Two coupled potential curves

(a) A particle on the line with two internal states has H = −d²/dx² + [[V₁, C], [C, V₂]] (ħ²/2m = 1), with V₁ = 4x² + 2x, V₂ = x² and C = x/2. Enclose its lowest energy E₀.
(b) As in (a), with V₂ = x² + 4.

Bounds are rounded outwards (lower ones down, upper ones up). Gaps and percentages come from the rounded numbers as printed.

(a) Each channel obeys −d²/dx² ≥ W′ − W² with a W of its own. So with Uᵢ = Vᵢ + Wᵢ′ − Wᵢ², H ≥ E if U₁ > E and (U₁ − E)(U₂ − E) ≥ C² everywhere.

Take W₁ = W₂ = x, and E = 1/2. Then
  U₁ − E = 3x² + 2x + 1/2 = 2(x + 1/2)² + x²
  U₂ − E = 1/2
  (U₁ − E)(U₂ − E) − C² = 5x²/4 + x + 1/4 = (x + 1/2)² + x²/4
so E₀ ≥ 1/2 = 0.5.

Take W₁ = 4x/3 + 2/3 and W₂ = x, and E = 5/6. Then
  U₁ − E = 20x²/9 + 2x/9 + 1/18 = (2/9)(x + 1/2)² + 2x²
  U₂ − E = 1/6
  (U₁ − E)(U₂ − E) − C² = 13x²/108 + x/27 + 1/108 = (1/27)(x + 1/2)² + x²/12
so E₀ ≥ 5/6 > 0.833.

Upper bound. Put exp(−a(x − bᵢ)²/2) in channel i, with overlap exp(−a(b₁ − b₂)²/4). For a = 1, b₁ = −1 and b₂ = 0, the channels' energies are 1/2 + 2 + 2 = 9/2 and 1/2 + 1/2 = 1, and their coupling is −e^(−1/4)/4. So E₀ ≤ 11/4 − √((7/4)² + e^(−1/2)/16) < 0.990.

So 0.833 ≤ E₀ ≤ 0.990, a gap of 12% of the height above the lower adiabatic curve's minimum (1.27). Numerically (uncertified) E₀ ≈ 0.9700. On the same scale the lower bounds 0.500 and 0.833 miss it by 37% and 11%, and the upper by 1.6%.

(b) Take W₁ = W₂ = x, and E = 1/2. Then
  U₁ − E = 3x² + 2x + 1/2 = 2(x + 1/2)² + x²
  U₂ − E = 9/2
  (U₁ − E)(U₂ − E) − C² = 53x²/4 + 9x + 9/4 = 9(x + 1/2)² + 17x²/4
so E₀ ≥ 1/2 = 0.5.

Take W₁ = 39x/20 + 1/2 and W₂ = x, and E = 5/3. Then
  U₁ − E = 79x²/400 + x/20 + 1/30 = (3/160)(x + 4/3)² + 143x²/800
  U₂ − E = 10/3
  (U₁ − E)(U₂ − E) − C² = 49x²/120 + x/6 + 1/9 = (1/16)(x + 4/3)² + 83x²/240
so E₀ ≥ 5/3 > 1.666.

For a = 2, b₁ = −1/4 and b₂ = 1, the channels' energies are 1 + 1 − 1/4 = 7/4 and 1 + 1/4 + 5 = 25/4, and their coupling is 3e^(−25/32)/16. So E₀ ≤ 4 − √((9/4)² + 9e^(−25/16)/256) < 1.749.

So 1.666 ≤ E₀ ≤ 1.749, a gap of 4.2% of the height above the lower adiabatic curve's minimum (1.99). Numerically (uncertified) E₀ ≈ 1.7354. On the same scale the lower bounds 0.500 and 1.666 miss it by 62% and 3.5%, and the upper by 0.68%.